Casimir bounds for a Heisenberg magnet in a field on an infinite decorated chain of four sites per cell

Site i has spin sᵢ and spin vector Sᵢ (ħ = 1). H is the sum of h over all shifts of the site numbers by multiples of 4. Enclose the ground-state energy per cell, e₀, for
  h = 3S₁·S₃ + 3S₁·S₄ + 4S₁·S₅ + 3S₂·S₃ + 2S₂·S₇ + 4S₃·S₅ + 2S₃·S₇ + 2S₄·S₈ − 8(S₁ᶻ + S₂ᶻ + S₃ᶻ + S₄ᶻ), with all spins 1/2

Bounds are rounded outwards (lower ones down, upper ones up). Percentages come from the rounded numbers as printed.

Giving each term its own lowest eigenvalue, e₀ ≥ −133/4. Larger blocks can do better, and the addition of angular momenta solves some of them. Translates of a term count as the same term.

If the spins of two groups of sites add up to p ≥ q, the scalar product of their spin vectors is at least −q(p + 1). Two groups of sites whose spins add up to p and q have, at total spin S, a scalar product of at least [S(S+1) − p(p+1) − q(q+1)]/2. When a block's field μ equals one of its allowed values of S, S(S+1)/2 − μS is least there. Allowing single bonds to take shares of the field, write h as the sum of the left sides in
  3(−S₂ᶻ) ≥ −3/2
  −S₄ᶻ ≥ −1/2
  3S₅·S₁ ≥ −3·(1/2)·(3/2) = −9/4
  S₅·S₁ − (S₁ + S₅)ᶻ ≥ (2 − 2·(3/4))/2 − 1 = −3/4
  S₅·S₃ ≥ −(1/2)·(3/2) = −3/4
  3[S₅·S₃ − (S₃ + S₅)ᶻ] ≥ 3[(2 − 2·(3/4))/2 − 1] = −9/4
  3S₁·S₃ ≥ −9/4
  3[S₁·S₄ − (S₁ + S₄)ᶻ] ≥ −9/4
  3[S₂·S₃ − (S₂ + S₃)ᶻ] ≥ −9/4
  2[S₂·S₇ − (S₂ + S₇)ᶻ] ≥ 2[(2 − 2·(3/4))/2 − 1] = −3/2
  2S₇·S₃ ≥ −2·(1/2)·(3/2) = −3/2
  2[S₈·S₄ − (S₄ + S₈)ᶻ] ≥ −3/2
The shared terms add up: −3 − 3 − 2 = −8 for S₂ᶻ, S₃ᶻ; −1 − 3 − 2·2 = −8 for S₄ᶻ; 3 + 1 = 4 for S₁·S₅; −1·2 − 3 − 3 = −8 for S₁ᶻ; 1 + 3 = 4 for S₃·S₅. So e₀ ≥ −77/4 = −19.25.

Allowing stars (a site with some of its neighbours), write h as the sum of the left sides in
  (1/2)(−S₂ᶻ) ≥ −1/4
  (17/20)[S₅·S₃ − (S₃ + S₅)ᶻ] ≥ (17/20)[(2 − 2·(3/4))/2 − 1] = −51/80
  S₁·S₄ − (S₁ + S₄)ᶻ ≥ −3/4
  (13/20)[S₇·S₃ − (S₃ + S₇)ᶻ] ≥ (13/20)[(2 − 2·(3/4))/2 − 1] = −39/80
  2[S₈·S₄ − (S₄ + S₈)ᶻ] ≥ −3/2
  (11/10)[S₅·(S₁ + S₈) − (3/2)(S₁ + S₅ + S₈)ᶻ] ≥ (11/10)[(15/4 − 3/4 − 2)/2 − 9/4] = −77/40
  (1/40)[S₅·(S₃ + S₈) − (3/2)(S₃ + S₅ + S₈)ᶻ] ≥ (1/40)[(15/4 − 3/4 − 2)/2 − 9/4] = −7/160
  (7/8)[S₁·(S₃ + S₄) − (3/2)(S₁ + S₃ + S₄)ᶻ] ≥ (7/8)[(15/4 − 3/4 − 2)/2 − 9/4] = −49/32
  (29/20)S₅·(S₁ + S₃ + S₇ + S₉) ≥ −(29/20)·(1/2)·3 = −87/40
  2[S₇·(S₂ + S₆) − (3/2)(S₂ + S₆ + S₇)ᶻ] ≥ 2[(15/4 − 3/4 − 2)/2 − 9/4] = −7/2
  S₃·(S₂ + S₅) − (3/2)(S₂ + S₃ + S₅)ᶻ ≥ (15/4 − 3/4 − 2)/2 − 9/4 = −7/4
  (27/40)S₇·(S₃ + S₅ + S₉ + S₁₁) ≥ −(27/40)·(1/2)·3 = −81/80
Here −1/2 − 2·3 − 1·(3/2) = −8 for S₂ᶻ; 17/20 + 1/40 + 29/20 + 1 + 27/40 = 4 for S₃·S₅; −17/20 − 1 − (11/10)·3 − (1/40)·(3/2) − (7/8)·(3/2) − 1·(3/2) = −8 for S₁ᶻ; −17/20 − (13/20)·2 − (1/40)·(3/2) − (7/8)·(3/2) − 2·(3/2) − 1·(3/2) = −8 for S₃ᶻ; 1 + 11/10 + 1/40 + 7/8 = 3 for S₁·S₄; −1 − 2·2 − (11/10)·(3/2) − (1/40)·(3/2) − (7/8)·(3/2) = −8 for S₄ᶻ; 13/20 + (27/40)·2 = 2 for S₃·S₇; 11/10 + (29/20)·2 = 4 for S₁·S₅; 7/8 + 29/20 + 27/40 = 3 for S₁·S₃; 2 + 1 = 3 for S₂·S₃. So e₀ ≥ −249/16 = −15.5625.

Over all pairs of a group with total spin S, Σ Sᵢ·Sⱼ = [S(S+1) − Σ sᵢ(sᵢ+1)]/2. Allowing fully connected groups, write h as the sum of the left sides in
  (67/20)(−S₂ᶻ) ≥ −67/40
  (19/10)[S₁·S₄ − (S₁ + S₄)ᶻ] ≥ (19/10)[(2 − 2·(3/4))/2 − 1] = −57/40
  (1/5)[S₈·S₄ − (S₄ + S₈)ᶻ] ≥ (1/5)[(2 − 2·(3/4))/2 − 1] = −3/20
  (11/10)[S₅·(S₁ + S₈) − (3/2)(S₁ + S₅ + S₈)ᶻ] ≥ −77/40
  (1/10)[S₇·(S₂ + S₆) − (3/2)(S₂ + S₆ + S₇)ᶻ] ≥ (1/10)[(15/4 − 3/4 − 2)/2 − 9/4] = −7/40
  S₃·(S₂ + S₅) − (3/2)(S₂ + S₃ + S₅)ᶻ ≥ −7/4
  (9/10)[S₈·(S₄ + S₁₂) − (3/2)(S₄ + S₈ + S₁₂)ᶻ] ≥ (9/10)[(15/4 − 3/4 − 2)/2 − 9/4] = −63/40
  (37/15)[S₁·S₃ + S₁·S₅ + S₃·S₅] ≥ (37/15)(3/4 − 3·(3/4))/2 = −37/20
  (13/30)[S₁·S₃ + S₁·S₅ + S₃·S₅ − (3/2)(S₁ + S₃ + S₅)ᶻ] ≥ (13/30)[(15/4 − 3·(3/4))/2 − 9/4] = −13/20
  (19/10)[S₂·S₃ + S₂·S₇ + S₃·S₇ − (3/2)(S₂ + S₃ + S₇)ᶻ] ≥ (19/10)[(15/4 − 3·(3/4))/2 − 9/4] = −57/20
  (1/10)[S₃·S₅ + S₃·S₇ + S₅·S₇] ≥ (1/10)(3/4 − 3·(3/4))/2 = −3/40
Here −67/20 − (1/10)·3 − 1·(3/2) − (19/10)·(3/2) = −8 for S₂ᶻ; 19/10 + 11/10 = 3 for S₁·S₄; −19/10 − (11/10)·3 − 1·(3/2) − (13/30)·3 = −8 for S₁ᶻ; −19/10 − (1/5)·2 − (11/10)·(3/2) − (9/10)·(9/2) = −8 for S₄ᶻ; 1/5 + (9/10)·2 = 2 for S₄·S₈; 11/10 + 37/15 + 13/30 = 4 for S₁·S₅; 1/10 + 19/10 = 2 for S₂·S₇; 1/10 + 1 + 19/10 = 3 for S₂·S₃; −(1/10)·(3/2) − 1·(3/2) − (13/30)·(3/2) − (19/10)·3 = −8 for S₃ᶻ; 1 + 37/15 + 13/30 + 1/10 = 4 for S₃·S₅; 37/15 + 13/30 + 1/10 = 3 for S₁·S₃; 19/10 + 1/10 = 2 for S₃·S₇. So e₀ ≥ −141/10 = −14.1.

Allowing bipartite blocks (two groups with every bond between them), write h as the sum of the left sides in
  (14/5)(−S₂ᶻ) ≥ −7/5
  (7/10)(−S₄ᶻ) ≥ −7/20
  (7/5)[S₁·S₄ − (S₁ + S₄)ᶻ] ≥ (7/5)[(2 − 2·(3/4))/2 − 1] = −21/20
  S₂·S₃ − (S₂ + S₃)ᶻ ≥ −3/4
  (4/5)[S₇·(S₂ + S₆) − (3/2)(S₂ + S₆ + S₇)ᶻ] ≥ (4/5)[(15/4 − 3/4 − 2)/2 − 9/4] = −7/5
  (3/5)[S₈·(S₄ + S₁₂) − (3/2)(S₄ + S₈ + S₁₂)ᶻ] ≥ (3/5)[(15/4 − 3/4 − 2)/2 − 9/4] = −21/20
  (19/10)[S₁·S₃ + S₁·S₅ + S₃·S₅] ≥ (19/10)(3/4 − 3·(3/4))/2 = −57/40
  (4/5)[S₁·S₃ + S₁·S₅ + S₃·S₅ − (3/2)(S₁ + S₃ + S₅)ᶻ] ≥ (4/5)[(15/4 − 3·(3/4))/2 − 9/4] = −6/5
  (6/5)[S₂·S₃ + S₂·S₇ + S₃·S₇ − (3/2)(S₂ + S₃ + S₇)ᶻ] ≥ (6/5)[(15/4 − 3·(3/4))/2 − 9/4] = −9/5
  (3/10)[S₃·S₅ + S₃·S₇ + S₅·S₇] ≥ (3/10)(3/4 − 3·(3/4))/2 = −9/40
  (1/2)[(S₅ + S₇)·(S₃ + S₉) − (S₃ + S₅ + S₇ + S₉)ᶻ] ≥ (1/2)[(2 − 2·2)/2 − 1] = −1
  (4/5)[(S₁ + S₈)·(S₄ + S₅) − 2(S₁ + S₄ + S₅ + S₈)ᶻ] ≥ (4/5)[(6 − 2·2)/2 − 4] = −12/5
Here −14/5 − 1 − (4/5)·3 − (6/5)·(3/2) = −8 for S₂ᶻ; −7/10 − 7/5 − (3/5)·(9/2) − (4/5)·4 = −8 for S₄ᶻ; 7/5 + (4/5)·2 = 3 for S₁·S₄; −7/5 − (4/5)·3 − (1/2)·2 − (4/5)·4 = −8 for S₁ᶻ; 1 + 4/5 + 6/5 = 3 for S₂·S₃; −1 − (4/5)·(3/2) − (4/5)·(3/2) − (6/5)·3 − (1/2)·2 = −8 for S₃ᶻ; 4/5 + 6/5 = 2 for S₂·S₇; (3/5)·2 + 4/5 = 2 for S₄·S₈; 19/10 + 4/5 + 3/10 = 3 for S₁·S₃; 19/10 + 4/5 + 1/2 + 4/5 = 4 for S₁·S₅; 19/10 + 4/5 + 3/10 + (1/2)·2 = 4 for S₃·S₅; 6/5 + 3/10 + 1/2 = 2 for S₃·S₇. So e₀ ≥ −14.05.

For an upper bound, take the state, repeated every eight sites, with
  S₇ + S₁₃ (spin 1) and S₉ coupled to spin 1/2 up, with scalar product −1 and ⟨S₇ᶻ⟩ = ⟨S₁₃ᶻ⟩ = 1/3, ⟨S₉ᶻ⟩ = −1/6
  S₂ᶻ = S₃ᶻ = S₄ᶻ = S₆ᶻ = S₈ᶻ = 1/2
In a group of sites at its largest spin p, Sᵢ acts as sᵢ/p times the group's spin, and an inner bond gives sᵢsⱼ. The moments follow from a rule: if spins p and q are coupled to total spin S with Sᶻ = S, the first has the mean z component [S(S+1) + p(p+1) − q(q+1)]/(2S + 2). A bond between separate factors of the state gives ⟨Sᵢᶻ⟩⟨Sⱼᶻ⟩. Two cells give e₀ ≤ [3·(−1/6)·(1/2) + 3·(−1/6)·(1/2) + 4·(−1/2) + 3·(1/4) + 2·(1/2)·(1/3) + 4·(1/2)·(1/3) + 2·(1/2)·(1/3) + 2·(1/2)·(1/2) + 3·(1/3)·(1/3) + 3·(1/3)·(1/2) + 4·(1/3)·(−1/6) + 3·(1/2)·(1/3) + 2·(1/2)·(1/2) + 4·(−1/2) + 2·(1/3)·(1/2) + 2·(1/2)·(1/2) − 8·3]/2 = −845/72 ≤ −11.7361.

Hence −14.05 ≤ e₀ ≤ −11.7361, a gap of 20% of the trial energy's depth below the spectrum's mean (at 0). A ring of 12 sites gives −12.007 (uncertified).